Testing 13 moments of four fermion modes

The c are fermion operators, and n = c†c. Does any state have these means?
  (a) ⟨n₁⟩ = 0.96, ⟨n₂⟩ = 0.78, ⟨n₄⟩ = 0.3, ⟨n₁n₂⟩ = 0.34, ⟨n₁n₃⟩ = 0.16, ⟨n₁n₄⟩ = 0.26, ⟨n₂n₄⟩ = 0.04, ⟨n₃n₄⟩ = 0.1, ⟨c†₂c₄⟩ = −0.22, ⟨n₁c†₂c₄⟩ = −0.42, ⟨n₃c†₁c₄⟩ = −0.4, ⟨n₄c†₁c₃⟩ = 0.5, ⟨c†₁c†₄c₃c₂⟩ = 0
  (b) ⟨n₁⟩ = 1, ⟨n₂⟩ = 0.3, ⟨n₄⟩ = 0.4, ⟨n₁n₂⟩ = 0.1, ⟨n₁n₃⟩ = 0.94, ⟨n₁n₄⟩ = 0.26, ⟨n₂n₄⟩ = 0.04, ⟨n₃n₄⟩ = 0.4, ⟨c†₂c₄⟩ = 0.2, ⟨n₁c†₂c₄⟩ = 0.5, ⟨n₃c†₁c₄⟩ = −0.4, ⟨n₄c†₁c₃⟩ = 0.3, ⟨c†₁c†₄c₃c₂⟩ = 0.04
  (c) ⟨n₁⟩ = 0.2, ⟨n₂⟩ = 0.5, ⟨n₄⟩ = 0.5, ⟨n₁n₂⟩ = 0.1, ⟨n₁n₃⟩ = 0, ⟨n₁n₄⟩ = 0.1, ⟨n₂n₄⟩ = 0, ⟨n₃n₄⟩ = 0.4, ⟨c†₂c₄⟩ = −0.5, ⟨n₁c†₂c₄⟩ = −0.1, ⟨n₃c†₁c₄⟩ = 0, ⟨n₄c†₁c₃⟩ = 0.2, ⟨c†₁c†₄c₃c₂⟩ = 0.2
  (d) ⟨n₁⟩ = 0.44, ⟨n₂⟩ = 0.24, ⟨n₄⟩ = 0.76, ⟨n₁n₂⟩ = 0.04, ⟨n₁n₃⟩ = 0.04, ⟨n₁n₄⟩ = 0.36, ⟨n₂n₄⟩ = 0.04, ⟨n₃n₄⟩ = 0.36, ⟨c†₂c₄⟩ = 0.36, ⟨n₁c†₂c₄⟩ = 0.12, ⟨n₃c†₁c₄⟩ = −0.12, ⟨n₄c†₁c₃⟩ = 0.36, ⟨c†₁c†₄c₃c₂⟩ = −0.24

(a) For A = x₁·n₁c₃ + x₂·c†₁c₄c₃ + x₃·c†₂c₄c₁ + x₄·n₄c₁ with real x, every state has ⟨A†A + AA†⟩ = xᵀMx ≥ 0 (the T2 condition). Here Mᵢⱼ is the real part of ⟨Oᵢ†Oⱼ + OⱼOᵢ†⟩, for the operators O in A. The given means are real, so the adjoint of each operator has the same mean:
  M₁₁ = ⟨n₁⟩; M₁₂ = ⟨n₃c†₁c₄⟩; M₁₃ = ⟨c†₁c†₄c₃c₂⟩; M₁₄ = −⟨n₄c†₁c₃⟩
  M₂₂ = ⟨n₁⟩ − ⟨n₁n₃⟩ − ⟨n₁n₄⟩ + ⟨n₃n₄⟩; M₂₃ = 0; M₂₄ = 0
  M₃₃ = ⟨n₂⟩ − ⟨n₁n₂⟩ + ⟨n₁n₄⟩ − ⟨n₂n₄⟩; M₃₄ = ⟨c†₂c₄⟩ − ⟨n₁c†₂c₄⟩
  M₄₄ = ⟨n₄⟩
With the given numbers, M = [[0.96, −0.4, 0, −0.5], [−0.4, 0.64, 0, 0], [0, 0, 0.66, 0.2], [−0.5, 0, 0.2, 0.3]]. No principal 2 × 2 minor is negative. Completing squares,
  50xᵀMx = (1/2)(−5x₁ + 8x₂)² + (1/33)(33x₃ + 10x₄)² + (1/142)(71x₁ − 50x₄)² − (13205/2343)x₄².

The squared forms are independent, so a negative coefficient makes xᵀMx negative for some x, and no state has these means. For example, A = n₁c₃ + 2n₄c₁ + c†₁c₄c₃ − c†₂c₄c₁ demands 2⟨n₁⟩ + ⟨n₂⟩ + 4⟨n₄⟩ − 4⟨c†₂c₄⟩ − ⟨n₁n₂⟩ − ⟨n₁n₃⟩ − ⟨n₂n₄⟩ + ⟨n₃n₄⟩ + 4⟨n₁c†₂c₄⟩ + 2⟨n₃c†₁c₄⟩ − 4⟨n₄c†₁c₃⟩ − 2⟨c†₁c†₄c₃c₂⟩ ≥ 0, but 2·0.96 + 0.78 + 4·0.3 − 4·(−0.22) − 0.34 − 0.16 − 0.04 + 0.1 + 4·(−0.42) + 2·(−0.4) − 4·0.5 = −0.14.

(b) With the given numbers, M = [[1, −0.4, 0.04, −0.3], [−0.4, 0.2, 0, 0], [0.04, 0, 0.42, −0.3], [−0.3, 0, −0.3, 0.4]]. Completing squares,
  50xᵀMx = 10(−2x₁ + x₂)² + (5/4)(−3x₁ − 3x₃ + 4x₄)² + (1/156)(−37x₁ + 39x₃)² − (391/39)x₁².

No state has these means: A = n₁c₃ + n₄c₁ + 2c†₁c₄c₃ + c†₂c₄c₁ demands 5⟨n₁⟩ + ⟨n₂⟩ + ⟨n₄⟩ + 2⟨c†₂c₄⟩ − ⟨n₁n₂⟩ − 4⟨n₁n₃⟩ − 3⟨n₁n₄⟩ − ⟨n₂n₄⟩ + 4⟨n₃n₄⟩ − 2⟨n₁c†₂c₄⟩ + 4⟨n₃c†₁c₄⟩ − 2⟨n₄c†₁c₃⟩ + 2⟨c†₁c†₄c₃c₂⟩ ≥ 0, but 5 + 0.3 + 0.4 + 2·0.2 − 0.1 − 4·0.94 − 3·0.26 − 0.04 + 4·0.4 − 2·0.5 + 4·(−0.4) − 2·0.3 + 2·0.04 = −0.1.

(c) With the given numbers, M = [[0.2, 0, 0.2, −0.2], [0, 0.5, 0, 0], [0.2, 0, 0.5, −0.4], [−0.2, 0, −0.4, 0.5]]. Completing squares,
  10xᵀMx = 5x₂² + 2(x₁ + x₃ − x₄)² + (1/3)(3x₃ − 2x₄)² + (5/3)x₄².

No square has a negative coefficient, which proves nothing by itself. But the means are those of −|1100⟩ + |1001⟩ + 2|0110⟩ + 2|0011⟩ (created in the order of the modes), of squared norm 10.

(d) With the given numbers, M = [[0.44, −0.12, −0.24, −0.36], [−0.12, 0.4, 0, 0], [−0.24, 0, 0.52, 0.24], [−0.36, 0, 0.24, 0.76]]. Completing squares,
  25xᵀMx = (1/10)(−3x₁ + 10x₂)² + (1/13)(−6x₁ + 13x₃ + 6x₄)² + (1/2743)(−81x₁ + 211x₄)² + (10421/2110)x₁².

The means pass, and are those of |1100⟩ + |1010⟩ + 3|1001⟩ − 2|0110⟩ − |0101⟩ + 3|0011⟩, of squared norm 25.